Exactly solvable pieces for the SU(3) Heisenberg model on a 3/8-depleted body-centred cubic lattice, J = (1, 1/2)

SU(3) spins, each with three colours, sit on an infinite body-centred cubic lattice with 3/8 of its sites removed. Its 3D cell has five sites (A1, A2, B, C1, C2), and B(0,0,−1) is B shifted by (0,0,−1) cells. Each cell's twelve bonds form two symmetry classes:
class 1, J₁ = 1: A1–B, A1–B(0,0,−1), A2–B, A2–B(0,−1,0) (making sheets)
class 2, J₂ = 1/2: A1–C1, A1–C1(−1,0,0), A1–C2, A1–C2(1,0,0), A2–C1, A2–C1(−1,0,0), A2–C2(0,−1,1), A2–C2(1,−1,1) (making sheets)
H = Σ J Pᵢⱼ counts each bond once, and Pᵢⱼ swaps two sites' colours. Bound the ground-state energy per site, e.

Decimal bounds are rounded outwards (lower ones down, upper ones up). Gaps and percentages come from the printed numbers.

Let pₖ be the mean of ⟨P⟩ over class k. The classes have 4/5 and 8/5 bonds per site, so e = (4/5)p₁ + (4/5)p₂. An operator inequality on a small piece, averaged over its symmetry copies, constrains p₁ and p₂ in any state. Minimizing e under such constraints gives a lower bound. A piece's sites are numbered as listed. The sum C of all swaps within a set equals Σ (column − row) over the boxes of its Young diagram, which has at most three rows, and subsets' diagrams combine by the Littlewood–Richardson rule. Diagrams are given by row lengths, in the order of the C terms.

Single bonds allow −1 ≤ p₁, p₂ ≤ 1, so e ≥ −8/5, with the optimum p = (−1, −1).

Stars.
(a) On the four-arm star {B, A1, A2, A1(0,0,1), A2(0,1,0)}, P₁₂+P₁₃+P₁₄+P₁₅ = C(1…5) − C(2…5) has minimum −2, at [2,2,1] [2,2] (C = −2, 0) and [3,1,1] [3,1] (C = 0, 2), and next −1, at [4,1] [4] (C = 5, 6). Its four bonds of class 1 give 4p₁ ≥ −2, which the last optimum's −4 violates.
(b) On the six-arm star {A1, B, C1, C2, B(0,0,−1), C1(−1,0,0), C2(1,0,0)}, P₁₂+P₁₃+P₁₄+P₁₅+P₁₆+P₁₇ = C(1…7) − C(2…7) has minimum −2, at [3,3,1] [3,3] (C = 1, 3), [4,2,1] [4,2] (C = 3, 5) and [5,1,1] [5,1] (C = 7, 9), and next −1. Its bonds 1–2, 1–5 (class 1) and 1–3, 1–4, 1–6, 1–7 (class 2) give 2p₁ + 4p₂ ≥ −2, which the last optimum's −6 violates.
By (a) and (b), e = (1/10)(4p₁) + (1/5)(2p₁ + 4p₂) ≥ −1/5 − 2/5 = −3/5, now at p = (−1/2, −1/4).

Complete multipartite pieces.
(c) On the square {A1, A2, B, C1} (opposite corners first), P₁₃+P₁₄+P₂₃+P₂₄ = C(1…4) − C(3,4) − C(1,2) has minimum −2, at [2,1,1] [2] [1,1] (C = −2, 1, −1) and [2,2] [2] [2] (C = 0, 1, 1), up to swapping like groups of sites, and next 0, for example at [2,1,1] [1,1] [1,1] (C = −2, −1, −1). Its bonds 1–3, 2–3 (class 1) and 1–4, 2–4 (class 2) give 2p₁ + 2p₂ ≥ −2, which the last optimum's −3/2 satisfies.
They gain nothing, as p = (−1/2, −1/4) still satisfies all 3 inequalities kept for these pieces. The others are 4p₂ ≥ −2, from equal weights on the square {A1, A2, C1, C1(−1,0,0)} (opposite corners first); and 2p₁ + 4p₂ ≥ −3, from equal weights on the complete bipartite graph of 2 + 3 sites {A1, A2, B, C1, C1(−1,0,0)}.

Trial states give upper bounds.
A group of n sites, antisymmetrized in n colours, has P = −1 inside. Between groups of n and m sites with s colours in common, ⟨P⟩ = s/(nm).
Colour {A1, B, A1(0,0,1)} with 1,2,3, {A2, C2(0,−1,1), C2(1,−1,1)} with 1,2,3, {C1, A2(1,0,0), B(1,0,0)} with 1,2,3 and {C1(0,0,1)} with 1, and repeat by (1,0,1), (1,0,−1) and (0,1,0). Then p₁ = (3 × (−1) + 5 × 1/3)/8 = −1/6 and p₂ = (3 × (−1) + 13 × 1/3)/16 = 1/12, so e ≤ −1/15 < −0.0666.
Random colours have e = 8/15, and the trial state gains 3/5 on that.

Each row keeps the pieces above it, except in the last column. Gaps run from the exact fractions above to the −1/15 of the trial state, relative to that gain.
pieces added | inequalities kept for these pieces (the strongest for each left side) | e ≥ | gap | e ≥ from these and single bonds
single bonds | 4 | −1.6000 | 256% | −1.6000
stars | 6 | −0.6000 | 89% | −0.6000
complete multipartite pieces | 3 | −0.6000 | 89% | −0.8000
The last column also rests on:
  for complete multipartite pieces, e = (2/5)(2p₁ + 2p₂) ≥ −4/5
Of the inequalities kept in all rows together, four aren't printed above, as no bound in the table needs them.

So −0.6000 ≤ e ≤ −0.0666. The trial state leaves slack 4/3 in (a) and 2 in (b). Multiplied by 1/10 and 1/5, that is 25% and 75% of the gap of 8/15. With e ≤ −1/15, single bonds and the lettered inequalities force −0.500 ≤ p₁ ≤ 0.834; −0.917 ≤ p₂ ≤ 0.417.

Varying J₂ alone also uses:
  4p₂ ≥ −2, from equal weights on the four-arm star {A1, C1, C2, C1(−1,0,0), C2(1,0,0)}
The bound is then a broken line:
J₂ | optimal p | e ≥
0 to 1 | (−1/2, −1/4) | −2/5 − (2/5)J₂
1 to 2 | (0, −1/2) | −(4/5)J₂